A particle in a polyiamond of 44 triangles

·· ·· ·· ▲A ·· ▲B ·· ·· ·· ··
·· ▼C ▲D ▼E ▲F ▼G ▲H ▼I ▲J ··
·· ▲K ▼L ▲M ▼N ▲O ▼P ▲Q ▼R ▲S
·· ▼T ▲U ▼V ▲W ▼X ▲Y ▼Z ▲a ▼b
▼c ▲d ▼e ▲f ▼g ▲h ▼i ▲j ▼k ··
▲l ▼m ▲n ▼o ▲p ▼q ▲r ·· ·· ··

These equilateral triangles of side 1 are joined along their common edges. Bound the lowest eigenvalue λ₁ of the continuum −∇² with hard walls. Then enclose the next levels.

Bounds are rounded outwards (lower ones down, upper ones up), and the tabulated levels μ are rounded down. Gaps and ratios come from the printed bounds.

The area is 11√3, so Faber–Krahn gives λ₁ ≥ 0.9535. Along the three lattice directions, chord lengths ℓ are at most (6, 5, 5) in M, N and V; (5, 5, 5) in O, W, X, Y, g, h and i; (6, 5, 4) in F, U and e. Each chord costs at least π²/ℓ², |∇ψ|² is 2/3 of the three squared derivatives' sum, and no triangle, listed or not, has a smaller Σ1/ℓ² than the first, so λ₁ ≥ (2π²/3)(1/36 + 1/25 + 1/25) ≥ 0.7091.

Crouzeix–Raviart functions are linear on each triangle and match only at edge midpoints. Their lowest level μ obeys μu = 16u − 4s, where s sums u over the other edges of an edge's two triangles. By Collatz–Wielandt, the largest s/u for any positive u on the 55 inner edges bounds μ from below:

edge | u | s | s/u ≤
AE | 24 | 38 + 51 = 89 | 3.709
BG | 28 | 54 + 49 = 103 | 3.679
CD | 22 | 38 + 43 = 81 | 3.682
DE | 38 | 24 + 22 + 43 + 51 = 140 | 3.685
DL | 43 | 22 + 38 + 35 + 66 = 161 | 3.745
EF | 51 | 24 + 38 + 54 + 75 = 191 | 3.746
FG | 54 | 28 + 51 + 75 + 49 = 203 | 3.760
FN | 75 | 51 + 54 + 85 + 92 = 282 | 3.760
GH | 49 | 28 + 54 + 35 + 65 = 182 | 3.715
HI | 35 | 49 + 65 + 16 = 130 | 3.715
HP | 65 | 49 + 35 + 87 + 71 = 242 | 3.724
IJ | 16 | 35 + 24 = 59 | 3.688
JR | 24 | 16 + 49 + 23 = 88 | 3.667
KL | 35 | 43 + 20 + 66 = 129 | 3.686
KT | 20 | 35 + 40 = 75 | 3.750
LM | 66 | 43 + 35 + 85 + 85 = 248 | 3.758
MN | 85 | 75 + 66 + 85 + 92 = 318 | 3.742
MV | 85 | 66 + 85 + 73 + 92 = 316 | 3.718
NO | 92 | 75 + 85 + 87 + 99 = 346 | 3.761
OP | 87 | 65 + 92 + 99 + 71 = 327 | 3.759
OX | 99 | 92 + 87 + 99 + 92 = 370 | 3.738
PQ | 71 | 65 + 87 + 49 + 66 = 267 | 3.761
QR | 49 | 24 + 71 + 66 + 23 = 184 | 3.756
QZ | 66 | 71 + 49 + 75 + 51 = 246 | 3.728
RS | 23 | 24 + 49 + 13 = 86 | 3.740
Sb | 13 | 23 + 24 = 47 | 3.616
TU | 40 | 20 + 73 + 57 = 150 | 3.750
UV | 73 | 85 + 40 + 57 + 92 = 274 | 3.754
Ue | 57 | 40 + 73 + 42 + 58 = 213 | 3.737
VW | 92 | 85 + 73 + 99 + 89 = 346 | 3.761
WX | 99 | 99 + 92 + 89 + 92 = 372 | 3.758
Wg | 89 | 92 + 99 + 71 + 72 = 334 | 3.753
XY | 92 | 99 + 99 + 75 + 72 = 345 | 3.750
YZ | 75 | 66 + 92 + 72 + 51 = 281 | 3.747
Yi | 72 | 92 + 75 + 62 + 41 = 270 | 3.750
Za | 51 | 66 + 75 + 24 + 25 = 190 | 3.726
ab | 24 | 13 + 51 + 25 = 89 | 3.709
ak | 25 | 51 + 24 + 18 = 93 | 3.720
cd | 18 | 42 + 24 = 66 | 3.667
de | 42 | 57 + 18 + 24 + 58 = 157 | 3.739
dm | 24 | 18 + 42 + 11 + 16 = 87 | 3.625
ef | 58 | 57 + 42 + 71 + 48 = 218 | 3.759
fg | 71 | 89 + 58 + 48 + 72 = 267 | 3.761
fo | 48 | 58 + 71 + 24 + 26 = 179 | 3.730
gh | 72 | 89 + 71 + 62 + 48 = 270 | 3.750
hi | 62 | 72 + 72 + 48 + 41 = 233 | 3.759
hq | 48 | 72 + 62 + 25 + 20 = 179 | 3.730
ij | 41 | 72 + 62 + 18 = 152 | 3.708
jk | 18 | 25 + 41 = 66 | 3.667
lm | 11 | 24 + 16 = 40 | 3.637
mn | 16 | 24 + 11 + 24 = 59 | 3.688
no | 24 | 48 + 16 + 26 = 90 | 3.750
op | 26 | 48 + 24 + 25 = 97 | 3.731
pq | 25 | 48 + 26 + 20 = 94 | 3.760
qr | 20 | 48 + 25 = 73 | 3.650

So μ ≥ 16 − 4×173/46 = 22/23, from NO and VW. Liu's bound 1/λ₁ ≤ 1/μ + (0.1893h)² allows for what such functions miss on triangles of side h. With h = 1 it gives λ₁ ≥ 0.9248. From above, take a continuous piecewise linear ψ with these values on the lattice with h = 1/2, where dots lie on the wall:

                 ·       ·
               ·   ·   ·   ·
     ·   ·   ·   2   ·   3   ·   ·   ·
       ·   2   5   7   8   8   6   4   ·
         ·   6  11  13  14  12   9   5   ·
       ·   6  12  16  18  17  15  10   5   ·
     ·   4  10  16  19  20  18  14   9   3   ·
       ·   7  13  18  20  19  15  10   5   ·
 ·   ·   ·   9  15  17  17  14  10   5   ·
   ·   1   5  10  13  13  10   7   4   ·
     ·   3   6   8   9   7   ·   ·   ·
   ·   1   2   4   5   4   2   ·
 ·   ·   ·   ·   ·   ·   ·   ·   ·

With Σψ² = 7977 and Σψψ′ = 22159 over neighbouring pairs, λ₁ ≤ 32(23931 − 22159)/(23931 + 22159) ≤ 1.231. On finer meshes, the same two methods give:

h | edges | μ | lower | upper | gap/upper | time
1/2 | 242 | 1.1008 | 1.090 | 1.221 | 11% | 10 ms
1/4 | 1012 | 1.131 | 1.128 | 1.178 | 4.2% | 20 ms
1/8 | 4136 | 1.144 | 1.143 | 1.163 | 1.7% | 60 ms
1/16 | 16720 | 1.1491 | 1.1489 | 1.1566 | 0.67% | 1.1 s (also bounding λ₂ to λ₉)

The finest mesh also proves λ₂ ≥ ρ = 2.57. For a normalized trial state u of energy Λ < ρ and a field σ with div σ = −Λu, let η² = ∫|σ − ∇u|². Lehmann–Goerisch gives 1/λ₁ ≤ 1/Λ + ρη²/(Λ²(ρ − Λ)).

degree | triangles | η² | lower | upper Λ | gap/upper | time
2 | 176 | 0.014 | 1.137 | 1.163 | 2.2% | 10 ms
4 | 176 | 0.0037 | 1.1484 | 1.1551 | 0.58% | 20 ms
2 | 316, graded | 0.0019 | 1.1509 | 1.15442 | 0.30% | 20 ms
4 | 456, graded | 1.71×10⁻⁵ | 1.152746 | 1.152778 | 0.0028% | 50 ms

With λ₆ ≥ 5.77 and five trial states of degree 4, the matrix form of the same bound gives:

level | Liu, h = 1/16 | lower | upper | upper over λ₁'s
2 | 2.576 | 2.58349 | 2.58360 | 2.24
3 | 3.023 | 3.03291 | 3.03309 | 2.63
4 | 4.547 | 4.55901 | 4.55936 | 3.96
5 | 5.226 | 5.2425 | 5.2439 | 4.55